Bottom of the lowest band, from local energies, in a hexagonal lattice with space group P3̄c1

A particle in the infinite continuum has H = −∇² + V, where

V = −0.6 C₁ − 0.6 C₂
C₁ = cos(x + 2z) + cos(y − 2z) + cos(x − y − 2z)
C₂ = [sin(2x − y) − sin(x − 2y) − sin(x + y)] sin z

The coordinates are the phases bᵢ·r of the cell's reciprocal basis, so ∇² = ∂x² + ∂x∂y + ∂y² + 0.5∂z², with energies in units of ħ²b₁²/2m. Reciprocal vectors G = (h, j, l) have integer entries, and |G|² = h² + hj + j² + 0.5l². Bound the least energy E₀, which is measured from V's mean.

Bounds are rounded outwards (lower ones down, upper ones up). Percentages come from the printed numbers.

Term by term V ≥ −(0.6×3 + 0.6×3) = −3.6, and subdividing the cell proves V ≥ v = −1.81. To improve on E₀ ≥ −1.81, write H = (∇ + ∇S)†·(∇ + ∇S) + ε, with S real and periodic. Here ε = V + ∇²S − |∇S|² is the local energy of exp(−S). The first term is nonnegative and annihilates exp(−S), so min ε ≤ E₀ ≤ max ε (Barta).

Build S from C₁ and C₂. Each symmetrized wave C below has −∇²C = tC, so its coefficient in ∇Cᵢ·∇Cⱼ is that in CᵢCⱼ times (tᵢ + tⱼ − t)/2.

wave | t | size at most
C₁ | 3 | 3
C₂ | 3.5 | 3
C₃ = cos 2z | 2 | 1
C₄ = cos(2x − y) + cos(x − 2y) + cos(x + y) | 3 | 3
C₅ = [cos(2x − y) + cos(x − 2y) + cos(x + y)] cos 2z | 5 | 3
C₆ = cos(3x − 2y − z) − cos(3x − y + z) − cos(2x − 3y − z) + cos(2x + y + z) + cos(x − 3y + z) − cos(x + 2y − z) | 7.5 | 6
C₇ = cos 3x + cos 3y + cos(3x − 3y) | 9 | 3
C₈ = cos(x − 4z) + cos(y + 4z) + cos(x − y + 4z) | 9 | 3
C₉ = cos(3x + 2z) + cos(3y − 2z) + cos(3x − 3y − 2z) | 11 | 3
C₁₀ = cos(3x − 2z) + cos(3y + 2z) + cos(3x − 3y + 2z) | 11 | 3
C₁₁ = cos(3x − 2y − 3z) − cos(3x − y + 3z) − cos(2x − 3y − 3z) + cos(2x + y + 3z) + cos(x − 3y + 3z) − cos(x + 2y − 3z) | 11.5 | 6
C₁₂ = cos(4x − 2y) + cos(2x − 4y) + cos(2x + 2y) | 12 | 3
C₁₃ = cos(2x + 4z) + cos(2y − 4z) + cos(2x − 2y − 4z) | 12 | 3
C₁₄ = [cos(4x − 2y) + cos(2x − 4y) + cos(2x + 2y)] cos 2z | 14 | 3

C₁² = 3/2 + C₄ + C₈ + (1/2) C₁₃, so |∇C₁|² = 9/2 + (3/2) C₄ − (3/2) C₈ − (3/2) C₁₃
C₁C₂ = −(1/4) C₆ + (1/4) C₁₁, so ∇C₁·∇C₂ = (1/8) C₆ − (5/8) C₁₁
C₂² = 3/4 − (3/4) C₃ − (1/2) C₄ + (1/2) C₅ + (1/2) C₇ − (1/4) C₉ − (1/4) C₁₀ − (1/4) C₁₂ + (1/4) C₁₄, so |∇C₂|² = 21/8 − (15/8) C₃ − C₄ + (1/2) C₅ − (1/2) C₇ + (1/2) C₉ + (1/2) C₁₀ + (5/8) C₁₂ − (7/8) C₁₄

For S = s₁C₁ + s₂C₂, ε has mean −4.5 s₁² − 2.625 s₂², and its terms include C₁ times −0.6 − 3 s₁ and C₂ times −0.6 − 3.5 s₂.

The coefficients −0.2 and −6/35 would make ∇²S cancel V. Tuned for a term-by-term estimate, S = −0.2 C₁ − 0.17 C₂ gives
ε = −0.2558625 − 0.005 C₂ + 0.0541875 C₃ − 0.0311 C₄ − 0.01445 C₅ − 0.0085 C₆ + 0.01445 C₇ + 0.06 C₈ − 0.01445 C₉ − 0.01445 C₁₀ + 0.0425 C₁₁ − 0.0180625 C₁₂ + 0.06 C₁₃ + 0.0252875 C₁₄.
The waves add up to at most 1.1320 in size, so E₀ ≥ −1.388.

Tuned for the true minimum, S = −0.15 C₁ − 0.13 C₂ gives
ε = −0.1456125 − 0.15 C₁ − 0.145 C₂ + 0.0316875 C₃ − 0.01685 C₄ − 0.00845 C₅ − 0.004875 C₆ + 0.00845 C₇ + 0.03375 C₈ − 0.00845 C₉ − 0.00845 C₁₀ + 0.024375 C₁₁ − 0.0105625 C₁₂ + 0.03375 C₁₃ + 0.0147875 C₁₄.
Subdivision proves −0.531 ≤ ε ≤ 0.46 everywhere.

Since min ε is concave in S, it can be maximized numerically, and then proved by subdivision. The listed waves join S in order of their terms' sizes in the last ε above. The shortfall is measured from the upper end of −0.2470 ≤ E₀ ≤ −0.2469, which Ritz's method and a Schur complement give in 538 fully symmetric functions (the ground state is positive, so it has that symmetry).

waves in S | rounded coefficients of C₁, C₂ | E₀ ≥ | relative shortfall | time
C₁ and C₂ | −0.15, −0.13 | −0.529 | 114% | 0.1 s
+ C₈, C₁₁ | −0.16, −0.14 | −0.461 | 87% | 1.5 s
+ C₄, C₁₃, C₁₄ | −0.19, −0.15 | −0.361 | 46% | 0.6 s
+ C₃, C₅, C₆, C₇, C₉, C₁₀, C₁₂ | −0.19, −0.16 | −0.294 | 19% | 0.8 s
+ 14 more from the previous row's ε | −0.19, −0.16 | −0.263 | 6.5% | 1.3 s

The dual of the first row minimizes the energy over densities subject only to the uncertainty relation ⟨−∇²⟩ ≥ (9/4) ⟨C₁⟩²/⟨9/2 + (3/2) C₄ − (3/2) C₈ − (3/2) C₁₃⟩ and those for other mixtures of C₁ and C₂. These means are uncertified:

mean of | relaxed density | ground state
C₁ | 1.4 | 0.6
C₂ | 0 | 0.23
−∇² | 0.33 | 0.23

Second-order perturbation theory gives −0.6²×(3/2)/3 − 0.6²×(3/4)/3.5 ≈ −0.2571, which is provably too low, by about 4.1% of |E₀|.